NO¹⁴⁺ at a bond length of 0.3: a two-sided bound from Temple's inequality, and the terms that raise the lower bound

An electron moves around two fixed nuclei on the z axis: A, of charge 8, at z = −0.15, and B, of charge 7, at z = 0.15. Its distances are a from A and b from B. E is the ground-state energy. In atomic units, without the constant Coulomb energy between A and B,
  H = −∇²/2 + V, with V = −8/a − 7/b.
The task is to bound E from both sides, without a basis set. Proved bounds are rounded outwards at each step, starting from unrounded values. The window and the final percentages come from the printed energies, and a number after “at most” is rounded up.

Use the prolate spheroidal coordinates λ = 10(a + b)/3 and μ = 10(a − b)/3, and let p = λ² − μ², so that λ ≥ 1, −1 ≤ μ ≤ 1 and V = 20μ/(3p) − 100λ/p. The lowest state is unique and has no nodes, so it is a function of λ and μ. With Δ = ∇²,
  |∇λ|² = 400(λ² − 1)/(9p), |∇μ|² = 400(1 − μ²)/(9p), ∇λ·∇μ = 0, Δλ = 800λ/(9p), Δμ = −800μ/(9p).

Let E₁ be the next level among states of this form, or the start of their continuum if there is none. On these states (H − E)(H − E₁) ≥ 0, as no level lies between. For a trial state with mean ⟨H⟩ < E₁ and variance σ² = ⟨H²⟩ − ⟨H⟩², that gives
  ⟨H⟩ − σ²/(E₁ − ⟨H⟩) ≤ E ≤ ⟨H⟩ (Temple's inequality).
E₁ may be replaced by a proved lower bound that is still above ⟨H⟩, but not by a variational estimate, which is too high. So first bound E₁ from below.

Give the nuclei shares κ₁ and κ₂ of the kinetic energy, with κ₁ + κ₂ = 1. The two parts are hydrogen-like, with levels −32/(κ₁n²) and −49/(2κ₂n²) for n ≥ 1. At the best split, these add up to −(8/n₁ + 7/n₂)²/2. By Weyl's inequality, n₁ = n₂ = 1 bounds the lowest level, and n₁ = 2, n₂ = 1 the second. This proves E₁ ≥ −60.5.

That argument ignores how much the two nuclei's lowest orbitals overlap. The Birman–Schwinger principle uses it. Let T = (k² − ∇²)/2. The eigenvalues of T⁻¹(1/a) are 1/(kn) for n ≥ 1, and the largest belongs to the Sturmian exp(−ka). So in the inner product ⟨f|T|g⟩,
  kT⁻¹(8/a + 7/b) ≤ 15/2 + (8Π₁ + 7Π₂)/2,
where Π₁ and Π₂ project on the two nuclei's Sturmians. Their overlap is O = (1 + w) exp(−w), with w = 0.3k, so the second largest eigenvalue of 8Π₁ + 7Π₂ is Λ = 7.5 − √(0.25 + 56O²). At most one level lies below −k²/2 if 15/2 + Λ/2 ≤ k. Iterate, working from unrounded values and rounding k up:
  k | O | Λ | 15/2 + Λ/2
  11 | 0.1586 | 6.2121 | 10.6061
  10.7 | 0.1699 | 6.1338 | 10.5669
  10.6 | 0.1738 | 6.1064 | 10.5532
The condition holds at k = 10.6, which proves E₁ ≥ −56.2.

The better of these is E₁ ≥ −56.2. Now take ψ = P exp(−S). For any function g,
  H(g exp(−S)) = (Wg + ∇S·∇g − Δg/2) exp(−S), with W = V + ΔS/2 − |∇S|²/2.
The variance is the mean square of Hψ/ψ − ⟨H⟩, the deviation of the local energy. Each round shows how much of it lies in a few regions, but chooses its term by scanning a fixed list of 17 terms for P and 3 for S, with S limited to three terms in all. A constant in a denominator is tried at two values, and the better is used. Terms are ranked by the lower bound that they give. The best term, one of the next four, the one with the lowest ⟨H⟩ and a few drawn at random are shortlisted and optimized more thoroughly, and the best of them is kept. A large variational calculation, which is no part of the proof, is done first to set the regions and the constants, to measure gains and to judge when to stop.
The tables below are only computed. Those of the shortlists use unrounded values, and leave out near-ties with the best. For each state that is kept, P is optimized again after S is rounded, and ⟨H⟩ and σ² are enclosed by quadrature with rigorous error bounds.

Start with S = 1.46λ + 0.7μ and P = 1. The local energy is
  W = −10658(λ² − 1)/(225p) − 98(1 − μ²)/(9p) − 316λ/(9p) − 220μ/(9p),
so its mean and variance follow from those of its terms, which are shown rounded:
  term | mean | covariances with the terms so far
  (λ² − 1)/p | 0.60787 | 0.07019
  (1 − μ²)/p | 0.39213 | −0.07019, 0.07019
  λ/p | 0.88749 | −0.0499, 0.0499, 0.3360
  μ/p | −0.27449 | 0.0043, −0.0043, −0.2723, 0.3872
Then ⟨H⟩ ≈ −57.515 and σ² ≤ 152. Temple's correction is at most 152/1.31 ≤ 117, which proves −175 ≤ E ≤ −57.51.

Round 1. Of five regions, which may overlap, those with the most variance are:
  region | probability | share of σ² | mean deviation there
  a < 0.08 | 13% | 18% | −4
  b < 0.1 | 3% | 61% | −40
  μ > 0.8 | 2% | 52% | −45
With S = αλ + βμ, some shortlisted terms for P have these values of ∇S·∇g − Δg/2:
  g = μ⁵: (2000(3μ⁵ − 2μ³) + 2000β(μ⁴ − μ⁶))/(9p)
  g = μ⁴: (800(5μ⁴ − 3μ²) + 1600β(μ³ − μ⁵))/(9p)
  g = μ⁶: (1200(7μ⁶ − 5μ⁴) + 2400β(μ⁵ − μ⁷))/(9p)
  g = μ²: (400(3μ² − 1) + 800β(μ − μ³))/(9p)
With all the parameters optimized again for each shortlisted term:
  term | its coefficient | ⟨H⟩ | σ² | lower bound
  μ⁵ in P | −0.056 | −57.589 | 139 | −157.9
  μ⁴ in P | 0.28 | −58.681 | 79.1 | −90.5
  μ² in S | −0.42 | −59.110 | 4.43 | −60.63
  μ⁶ in P | 0.15 | −58.240 | 126 | −120.1
  μ² in P | 0.57 | −59.127 | 5.54 | −61.02
Keep μ² in S, although μ² in P gives a lower ⟨H⟩. Rounded, S = 1.46λ + 0.17μ − 0.42μ² and P = 1.
Then ⟨H⟩ ≈ −59.106 and σ² ≤ 4.46. Temple's correction is at most 4.46/2.90 ≤ 1.54, which proves −60.65 ≤ E ≤ −59.10.

Round 2. Of five regions, which may overlap, those with the most variance are:
  region | probability | share of σ² | mean deviation there
  a < 0.08 | 9% | 33% | −2.7
  λ > 2.38 | 8% | 13% | 2.4
  μ < −0.9 | 7% | 14% | 0.2
With S = αλ + βμ + γμ², some shortlisted terms for P have these values of ∇S·∇g − Δg/2:
  g = μ³: (1200(2μ³ − μ) + 1200β(μ² − μ⁴) + 2400γ(μ³ − μ⁵))/(9p)
  g = μ: (400β(1 − μ²) + 800γ(μ − μ³) + 400μ)/(9p)
  g = μ⁴: (800(5μ⁴ − 3μ²) + 1600β(μ³ − μ⁵) + 3200γ(μ⁴ − μ⁶))/(9p)
With all the parameters optimized again for each shortlisted term:
  term | its coefficient | ⟨H⟩ | σ² | lower bound
  μ³ in P | 0.042 | −59.134 | 2.55 | −60.00
  μ in P | 0.47 | −59.138 | 1.86 | −59.77
  μ⁴ in P | −0.041 | −59.123 | 2.49 | −59.97
Keep μ in P. Rounded, S = 1.46λ + 0.72μ − 0.55μ² and P = 1 + 0.464μ.
Then ⟨H⟩ ≈ −59.1363 and σ² ≤ 1.87. Temple's correction is at most 1.87/2.93 ≤ 0.639, which proves −59.776 ≤ E ≤ −59.136.

Round 3. Of five regions, which may overlap, those with the most variance are:
  region | probability | share of σ² | mean deviation there
  b < 0.1 | 8% | 25% | −1.6
  λ > 2.38 | 8% | 31% | 2.5
  μ > 0.8 | 7% | 19% | −0.6
With S = αλ + βμ + γμ², some shortlisted terms for P have these values of ∇S·∇g − Δg/2:
  g = 1/(1 + λ): (400α(1 − λ²)/(1 + λ)² + 400λ/(1 + λ)² + 400(1 − λ²)/(1 + λ)³)/(9p)
  g = λ³: (1200(λ − 2λ³) + 1200α(λ⁴ − λ²))/(9p)
  g = λ²: (400(1 − 3λ²) + 800α(λ³ − λ))/(9p)
  g = μ⁵: (2000(3μ⁵ − 2μ³) + 2000β(μ⁴ − μ⁶) + 4000γ(μ⁵ − μ⁷))/(9p)
With all the parameters optimized again for each shortlisted term:
  term | its coefficient | ⟨H⟩ | σ² | lower bound
  1/(1 + λ) in P | −0.18 | −59.1418 | 1.15 | −59.533
  λ³ in P | −0.0026 | −59.1484 | 1.16 | −59.543
  λ² in P | −0.011 | −59.1451 | 1.27 | −59.576
  μ⁵ in P | −0.0051 | −59.1370 | 1.83 | −59.760
  1/(3 + λ − μ) in P | −1.4 | −59.1550 | 0.587 | −59.354
Keep 1/(3 + λ − μ) in P. Rounded, S = 1.58λ + 0.67μ − 0.57μ² and P = 1 + 0.363μ − 1.36/(3 + λ − μ).
Then ⟨H⟩ ≈ −59.1550 and σ² ≤ 0.594. Temple's correction is at most 0.594/2.95 ≤ 0.202, which proves −59.357 ≤ E ≤ −59.154.

Round 4. Of five regions, which may overlap, those with the most variance are:
  region | probability | share of σ² | mean deviation there
  b < 0.1 | 8% | 40% | −0.7
  μ < −0.9 | 8% | 7% | 0.69
  μ > 0.8 | 7% | 23% | 0.2
With S = αλ + βμ + γμ², some shortlisted terms for P have these values of ∇S·∇g − Δg/2:
  g = λμ²: (400λ(2μ² − 1) + 800βλ(μ − μ³) + 1600γλ(μ² − μ⁴) + 400αμ²(λ² − 1))/(9p)
  g = λ²μ²: (400(μ² − λ²) + 800α(λ³μ² − λμ²) + 800β(λ²μ − λ²μ³) + 1600γ(λ²μ² − λ²μ⁴))/(9p)
  g = λ: (400α(λ² − 1) − 400λ)/(9p)
With all the parameters optimized again for each shortlisted term:
  term | its coefficient | ⟨H⟩ | σ² | lower bound
  μ⁴ in P | −0.0079 | −59.1550 | 0.461 | −59.311
  λμ² in P | −0.0066 | −59.1560 | 0.509 | −59.328
  λ²μ² in P | −0.0027 | −59.1559 | 0.493 | −59.323
  λ in P | −0.0053 | −59.1554 | 0.576 | −59.350
Keep μ⁴ in P, although λμ² in P gives a lower ⟨H⟩. Rounded, S = 1.57λ + 0.6μ − 0.56μ² and P = 1 + 0.33μ − 1.3/(3 + λ − μ) − 0.008μ⁴.
Then ⟨H⟩ ≈ −59.1550 and σ² ≤ 0.466. Temple's correction is at most 0.466/2.95 ≤ 0.158, which proves −59.314 ≤ E ≤ −59.155.

Round 5. Of five regions, which may overlap, those with the most variance are:
  region | probability | share of σ² | mean deviation there
  a < 0.08 | 10% | 14% | 0.17
  b < 0.1 | 8% | 26% | −0.3
  μ > 0.8 | 7% | 22% | 0.4
With S = αλ + βμ + γμ², some shortlisted terms for P have these values of ∇S·∇g − Δg/2:
  g = μ⁶: (1200(7μ⁶ − 5μ⁴) + 2400β(μ⁵ − μ⁷) + 4800γ(μ⁶ − μ⁸))/(9p)
  g = 1/λ: (400/λ³ + 400α/λ² − 400α)/(9p)
With all the parameters optimized again for each shortlisted term:
  term | its coefficient | ⟨H⟩ | σ² | lower bound
  λ²μ² in P | −0.0023 | −59.1555 | 0.407 | −59.293
  λ³ in P | −0.0010 | −59.1549 | 0.409 | −59.293
  μ⁶ in P | 0.0085 | −59.1550 | 0.390 | −59.287
  1/λ in P | −0.016 | −59.1552 | 0.405 | −59.292
  μ⁵ in P | −0.012 | −59.1553 | 0.239 | −59.236
Keep μ⁵ in P, although λ²μ² in P gives a lower ⟨H⟩. Rounded, S = 1.57λ + 0.7μ − 0.61μ² and P = 1 + 0.393μ − 1.26/(3 + λ − μ) − 0.0137μ⁴ − 0.012μ⁵.
Then ⟨H⟩ ≈ −59.15537 and σ² ≤ 0.242. Temple's correction is at most 0.242/2.95 ≤ 0.0821, which proves −59.2375 ≤ E ≤ −59.1553.

Round 6. Of five regions, which may overlap, those with the most variance are:
  region | probability | share of σ² | mean deviation there
  λ > 2.38 | 8% | 13% | 0.40
  μ < −0.9 | 8% | 26% | 0.64
  μ > 0.8 | 7% | 9% | 0.36
With all the parameters optimized again for each shortlisted term:
  term | its coefficient | ⟨H⟩ | σ² | lower bound
  1/(1 + λ − μ) in P | 0.027 | −59.15550 | 0.227 | −59.2324
  1/λ in P | −0.0040 | −59.15530 | 0.235 | −59.2350
  λμ² in P | −0.0098 | −59.15685 | 0.0901 | −59.1873
  λ² in P | −0.0052 | −59.15611 | 0.108 | −59.1928
  λ²μ² in P | −0.0036 | −59.15687 | 0.0784 | −59.1834
Keep λ²μ² in P. Rounded, S = 1.565λ + 0.71μ − 0.624μ² and P = 1 + 0.397μ − 1.3/(3 + λ − μ) − 0.0137μ⁴ − 0.014μ⁵ − 0.0035λ²μ².
Then ⟨H⟩ ≈ −59.15684 and σ² ≤ 0.0796. Temple's correction is at most 0.0796/2.95 ≤ 0.0270, which proves −59.1839 ≤ E ≤ −59.1568.

Round 7. Of five regions, which may overlap, those with the most variance are:
  region | probability | share of σ² | mean deviation there
  b < 0.1 | 8% | 31% | 0.15
  λ > 2.38 | 8% | 18% | 0.21
  μ > 0.8 | 7% | 35% | 0.40
With S = αλ + βμ + γμ², some shortlisted terms for P have these values of ∇S·∇g − Δg/2:
  g = μ/λ: (400μ/λ³ + 400αμ/λ² + 400β/λ + 400μ/λ + 800γμ/λ − 400αμ − 400βμ²/λ − 800γμ³/λ)/(9p)
With all the parameters optimized again for each shortlisted term:
  term | its coefficient | ⟨H⟩ | σ² | lower bound
  μ⁶ in P | no gain (meaning under about 1% of what is left to gain)
  1/(1 + λ) in P | −0.031 | −59.15689 | 0.0664 | −59.1793
  μ/λ in P | 0.0023 | −59.15686 | 0.0745 | −59.1821
  1/(1 + λ − μ) in P | 0.038 | −59.15704 | 0.0450 | −59.1723
  μ³ in P | −0.0045 | −59.15687 | 0.0760 | −59.1826
  1/λ in P | −0.0065 | −59.15687 | 0.0681 | −59.1799
Keep 1/(1 + λ − μ) in P. Rounded, S = 1.576λ + 0.69μ − 0.615μ² and P = 1 + 0.371μ − 1.52/(3 + λ − μ) − 0.015μ⁴ − 0.0133μ⁵ − 0.004λ²μ² + 0.038/(1 + λ − μ).
Then ⟨H⟩ ≈ −59.15700 and σ² ≤ 0.0463. Temple's correction is at most 0.0463/2.95 ≤ 0.0157, which proves −59.1727 ≤ E ≤ −59.1569.

Round 8. Of five regions, which may overlap, those with the most variance are:
  region | probability | share of σ² | mean deviation there
  a < 0.08 | 10% | 9% | 0.12
  λ > 2.38 | 8% | 36% | 0.02
  μ < −0.9 | 8% | 30% | −0.02
With S = αλ + βμ + γμ², some shortlisted terms for P have these values of ∇S·∇g − Δg/2:
  g = μ²: (400(3μ² − 1) + 800β(μ − μ³) + 1600γ(μ² − μ⁴))/(9p)
With all the parameters optimized again for each shortlisted term:
  term | its coefficient | ⟨H⟩ | σ² | lower bound
  λμ² in P | −0.014 | −59.15732 | 0.0115 | −59.1612
  μ³ in P | 0.011 | −59.15716 | 0.0283 | −59.1667
  μ⁶ in P | 0.0018 | −59.15707 | 0.0425 | −59.1714
  μ² in P | −0.017 | −59.15708 | 0.0404 | −59.1707
Keep λμ² in P. Rounded, S = 1.598λ + 0.66μ − 0.625μ² and P = 1 + 0.34μ − 1.773/(3 + λ − μ) − 0.0137μ⁴ − 0.013μ⁵ + 0.0007λ²μ² + 0.061/(1 + λ − μ) − 0.0143λμ².
Then ⟨H⟩ ≈ −59.157322 and σ² ≤ 0.0116. Temple's correction is at most 0.0116/2.95 ≤ 0.00394, which proves −59.16127 ≤ E ≤ −59.15732.
Only eight rounds were planned, so stop here.

The window is 0.0040 wide, at most 6.7×10⁻⁵ of the binding energy below the continuum at 0. The large variational calculation gives E ≈ −59.15737 and E₁ ≤ −37.9 (computed). So 99% of the window lies below E, and a better bound on E₁ could cut Temple's correction by at most 87%.